Temple's inequality for two bosons and an impurity on an open chain of three sites

The bonds ⟨ij⟩ are 1–2, 2–3. Two bosons hop with amplitude −t and an impurity with −t′. Two bosons on one site have energy U, and each boson on the impurity's site adds V. Enclose the lowest eigenvalue E₀ for
  (a) t = 1; t′ = 1; U = 3; V = 3
  (b) t = 1; t′ = 1; U = −2; V = 3

Bounds on energies and overlaps are rounded outwards (lower ones down, upper ones up). Percentages come from the rounded numbers as printed.

(a) Let ψ depend on the particles' sites, in the order named. No off-diagonal element is positive, so by Perron–Frobenius some ground state is nonnegative and has every symmetry. Up to the site permutation (1 3), and exchanging the bosons, the amplitudes (with their weights) are ψ₁ on [1,1,1] (2), ψ₂ on [1,1,2] (2), ψ₃ on [1,1,3] (2), ψ₄ on [1,2,1] (4), ψ₅ on [1,2,2] (4), ψ₆ on [1,2,3] (4), ψ₇ on [1,3,1] (4), ψ₈ on [1,3,2] (2), ψ₉ on [2,2,1] (2), ψ₁₀ on [2,2,2] (1). The weight w counts the configurations that share an amplitude. H is symmetric for the squared norm Σ wψ², and ⟨H⟩ = Σ wψ(Hψ)/Σ wψ². On the amplitudes, H acts as
  (Hψ)₁ = 9ψ₁ − ψ₂ − 2ψ₄
  (Hψ)₂ = −ψ₁ + 3ψ₂ − ψ₃ − 2ψ₅
  (Hψ)₃ = −ψ₂ + 3ψ₃ − 2ψ₆
  (Hψ)₄ = −ψ₁ + 3ψ₄ − ψ₅ − ψ₇ − ψ₉
  (Hψ)₅ = −ψ₂ − ψ₄ + 3ψ₅ − ψ₆ − ψ₈ − ψ₁₀
  (Hψ)₆ = −ψ₃ − ψ₅ − ψ₇ − ψ₉
  (Hψ)₇ = −ψ₄ − ψ₆ + 3ψ₇ − ψ₈
  (Hψ)₈ = −2ψ₅ − 2ψ₇
  (Hψ)₉ = −2ψ₄ − 2ψ₆ + 3ψ₉ − ψ₁₀
  (Hψ)₁₀ = −4ψ₅ − 2ψ₉ + 9ψ₁₀

Delete row and column 5. What is left maps (1, 1, 2, 2, 4, 2, 3, 3, 1) to (4, 0, −3, 0, −7, −3, −4, −4, 3), so none of its levels is below the smallest entry-by-entry ratio of the second vector to the first (Barta). By interlacing, the second level of these equations is at least β = −7/4. Then ⟨(H − E₀)(H − β)⟩ ≥ 0 gives E₀ ≥ ⟨H⟩ − σ²/(β − ⟨H⟩), for a state of variance σ² with ⟨H⟩ < β (Temple), while E₀ ≤ ⟨H⟩.

ψ = (0, 1, 2, 1, 2, 4, 2, 4, 2, 1) has Hψ = (−3, −3, −3, −3, −5, −8, −3, −8, −5, −3), and
  ⟨ψ|ψ⟩ = 2 + 8 + 4 + 16 + 64 + 16 + 32 + 8 + 1 = 151
  ⟨ψ|Hψ⟩ = −6 − 12 − 12 − 40 − 128 − 24 − 64 − 20 − 3 = −309
  ⟨Hψ|Hψ⟩ = 18 + 18 + 18 + 36 + 100 + 256 + 36 + 128 + 50 + 9 = 669
So ⟨H⟩ = −309/151 ≤ −2.0463 and σ² = 669/151 − (309/151)² ≈ 0.2429. In terms of the three sums, Temple's bound is (β⟨ψ|Hψ⟩ − ⟨Hψ|Hψ⟩)/(β⟨ψ|ψ⟩ − ⟨ψ|Hψ⟩), so E₀ ≥ [−(7/4)·(−309) − 669]/[−(7/4)·151 + 309] = −513/179 ≥ −2.8660.

ψ = (1, 5, 7, 5, 9, 15, 7, 15, 9, 5) has Hψ = (−6, −11, −14, −11, −18, −32, −14, −32, −18, −9), and
  ⟨ψ|ψ⟩ = 2 + 50 + 98 + 100 + 324 + 900 + 196 + 450 + 162 + 25 = 2307
  ⟨ψ|Hψ⟩ = −12 − 110 − 196 − 220 − 648 − 1920 − 392 − 960 − 324 − 45 = −4827
  ⟨Hψ|Hψ⟩ = 72 + 242 + 392 + 484 + 1296 + 4096 + 784 + 2048 + 648 + 81 = 10143
So ⟨H⟩ = −4827/2307 = −1609/769 ≤ −2.0923 and σ² = 10143/2307 − (4827/2307)² ≈ 0.0188. Then E₀ ≥ [−(7/4)·(−4827) − 10143]/[−(7/4)·2307 + 4827] = −2261/1053 ≥ −2.1472. This state's squared overlap with the ground state is at least (β − ⟨H⟩)/(β − E₀) (Eckart), and so by the lower bound at least 0.861.

Hence −2.1472 ≤ E₀ ≤ −2.0923, a gap of 2.6% of the trial energy's depth below the best unsymmetrized configuration (at 0). Numerically (uncertified) E₀ ≈ −2.0944, so the lower bound has 96% of the slack.

(b) Now
  (Hψ)₁ = 4ψ₁ − ψ₂ − 2ψ₄
  (Hψ)₂ = −ψ₁ − 2ψ₂ − ψ₃ − 2ψ₅
  (Hψ)₃ = −ψ₂ − 2ψ₃ − 2ψ₆
  (Hψ)₄ = −ψ₁ + 3ψ₄ − ψ₅ − ψ₇ − ψ₉
  (Hψ)₅ = −ψ₂ − ψ₄ + 3ψ₅ − ψ₆ − ψ₈ − ψ₁₀
  (Hψ)₆ = −ψ₃ − ψ₅ − ψ₇ − ψ₉
  (Hψ)₇ = −ψ₄ − ψ₆ + 3ψ₇ − ψ₈
  (Hψ)₈ = −2ψ₅ − 2ψ₇
  (Hψ)₉ = −2ψ₄ − 2ψ₆ − 2ψ₉ − ψ₁₀
  (Hψ)₁₀ = −4ψ₅ − 2ψ₉ + 4ψ₁₀

Delete row and column 6. What is left maps (2, 5, 3, 2, 2, 1, 2, 4, 3) to (−1, −19, −11, −3, −6, −1, −6, −15, −4), so β = −19/5.

ψ = (1, 4, 4, 1, 1, 2, 1, 1, 4, 2) has Hψ = (−2, −15, −16, −4, −7, −10, −1, −4, −16, −4), and
  ⟨ψ|ψ⟩ = 2 + 32 + 32 + 4 + 4 + 16 + 4 + 2 + 32 + 4 = 132
  ⟨ψ|Hψ⟩ = −4 − 120 − 128 − 16 − 28 − 80 − 4 − 8 − 128 − 8 = −524
  ⟨Hψ|Hψ⟩ = 8 + 450 + 512 + 64 + 196 + 400 + 4 + 32 + 512 + 16 = 2194
So ⟨H⟩ = −524/132 = −131/33 ≤ −3.9696 and σ² = 2194/132 − (524/132)² ≈ 0.8627. Then E₀ ≥ [−(19/5)·(−524) − 2194]/[−(19/5)·132 + 524] = −507/56 ≥ −9.0536.

ψ = (2, 11, 13, 3, 4, 8, 2, 3, 13, 5) has Hψ = (−9, −45, −53, −12, −18, −32, −8, −12, −53, −22), and
  ⟨ψ|ψ⟩ = 8 + 242 + 338 + 36 + 64 + 256 + 16 + 18 + 338 + 25 = 1341
  ⟨ψ|Hψ⟩ = −36 − 990 − 1378 − 144 − 288 − 1024 − 64 − 72 − 1378 − 110 = −5484
  ⟨Hψ|Hψ⟩ = 162 + 4050 + 5618 + 576 + 1296 + 4096 + 256 + 288 + 5618 + 484 = 22444
So ⟨H⟩ = −5484/1341 = −1828/447 ≤ −4.0894 and σ² = 22444/1341 − (5484/1341)² ≈ 0.0129. Then E₀ ≥ [−(19/5)·(−5484) − 22444]/[−(19/5)·1341 + 5484] = −8024/1941 ≥ −4.1340. This state's squared overlap with the ground state is at least 0.866.

Hence −4.1340 ≤ E₀ ≤ −4.0894, a gap of 2.1% of the trial energy's depth below the best unsymmetrized configuration (at −2). Numerically E₀ ≈ −4.0919, so the lower bound has 94% of the slack.